Random isotopes in a harmonic two-sublattice honeycomb lattice: the zero-point energy

Atoms of mass 1 (A) and 3 (B) on the infinite two-sublattice honeycomb lattice (every bond joins an A to a B) have one displacement x each. An A site (1/2 of all) has 3 neighbours, and a B site has 3 neighbours. A bond costs ½K(x_i − x_j)², with K = 1. Independently, with probability 1/3, each atom has its mass multiplied by 1/4.
Bound the quantum ground-state energy per atom, e, with ħ = 1.

Bounds and ranges, including those in percent, are rounded outwards (lower ends down, upper ends up). Gaps and other percentages come from the printed bounds.

Let ξ = 1 or 4 be the factor on an atom's inverse mass, so that ξ_k = ⟨ξᵏ⟩ = 2, 6, 22, 86, 342. With D the force-constant matrix in mass-weighted coordinates, e = ½ tr √D per atom. This is 0.64789 to 0.64792 if every ξ = 1, and 1.29578 to 1.29584 if every ξ = 4. It is jointly concave in the ξ's and, as a trace norm, jointly convex in their square roots. By Jensen's inequality, the uniform crystal with ξ = 2 gives e ≤ 0.9163, and that with ξ = 16/9 = ⟨√ξ⟩² gives e ≥ 0.8638. The latter is also the energy of two pure domains, up to rounding.

At most μ₀ = 1 mode per atom can have ω > 0. The moments μ_k = tr Dᵏ per atom are sums over closed walks on the atoms. Staying has the weight 3/m on A and 3/m on B, and stepping along a bond −K/m. Using one atom j times brings a factor ξ_j:
μ₁ = 2ξ₁ = 4
μ₂ = 5ξ₂ + ξ₁² = 34
μ₃ = 14ξ₃ + 6ξ₁ξ₂ = 380
μ₄ = 41ξ₄ + 20ξ₁ξ₃ + (19/3)ξ₂² + (4/3)ξ₁²ξ₂ = 4666
μ₅ = 122ξ₅ + 70ξ₁ξ₄ + (100/3)ξ₂ξ₃ + (20/3)ξ₁²ξ₃ + (20/3)ξ₁ξ₂² = 177692/3

Now 2e sums ω over the modes, and μ_k sums ω²ᵏ. By Hölder's inequality, e ≤ ½√(μ₀μ₁) ≤ 1.0000 and e ≥ ½√(μ₁³/μ₂) ≥ 0.6859. Polynomials that are nonnegative for ω ≥ 0 and have no odd power beyond ω, summed over the modes, do better:
(ω − 1.5)²(ω − 3.5)²(ω² + 10ω + 30.25) = ω⁶ − 34.25ω⁴ + 576.4375ω² − 1312.5ω + 833.765625 ≥ 0, so 2625e ≤ 833.765625μ₀ + 576.4375μ₁ − 34.25μ₂ + μ₃, or e ≤ 0.8972.
ω(ω − 2)²(ω − 3.5)²(596ω³ + 6556ω² + 25589ω + 37268) = 596ω⁸ − 20154ω⁶ + 246757.25ω⁴ − 1615775ω² + 1826132ω ≥ 0, so 3652264e ≥ 1615775μ₁ − 246757.25μ₂ + 20154μ₃ − 596μ₄, or e ≥ 0.8079.

Such polynomials with n double roots need the moments up to μ_2n, and the best roots are Gauss nodes. The moments are exact, from an expansion in the fluctuations of ξ with the listed number of terms.
n | μ_2n/μ_(2n−1) | terms | e ≥ | e ≤ | gap/upper bound | seconds from n − 1 to n
2 | 12.3 | 60 | 0.813 | 0.895 | 9.2% | 0.002
3 | 12.9 | 274 | 0.837 | 0.875 | 4.3% | 0.002
4 | 13.0 | 1154 | 0.8515 | 0.8712 | 2.3% | 0.005
5 | 13.1 | 4670 | 0.8596 | 0.8691 | 1.1% | 0.02
6 | 13.1 | 18406 | 0.8615 | 0.8684 | 0.79% | 0.04
8 | 13.3 | 273066 | 0.8641 | 0.8674 | 0.38% | 1
10 | 13.4 | 3934320 | 0.86535 | 0.86704 | 0.19% | 21
In all, 0.86535 ≤ e ≤ 0.86704.

The random mixture lies 0.1% to 0.4% above two pure domains, so zero-point motion strictly favours demixing. At other probabilities, with n = 9 or the domains for the lower bound:
probability | μ₁ | μ₂ | e ≥ | e ≤ | excess over domains
0.1 | 2.6 | 14.19 | 0.71267 (domains) | 0.71428 | at most 0.23%
0.25 | 3.5 | 26.8125 | 0.81025 | 0.81277 | 0.04% to 0.36%
0.5 | 5 | 48.75 | 0.97344 | 0.97556 | 0.1% to 0.4%
0.75 | 6.5 | 71.8125 | 1.13509 | 1.13670 | 0.1% to 0.3%
0.9 | 7.4 | 86.19 | 1.23125 | 1.23253 | 0.01% to 0.13%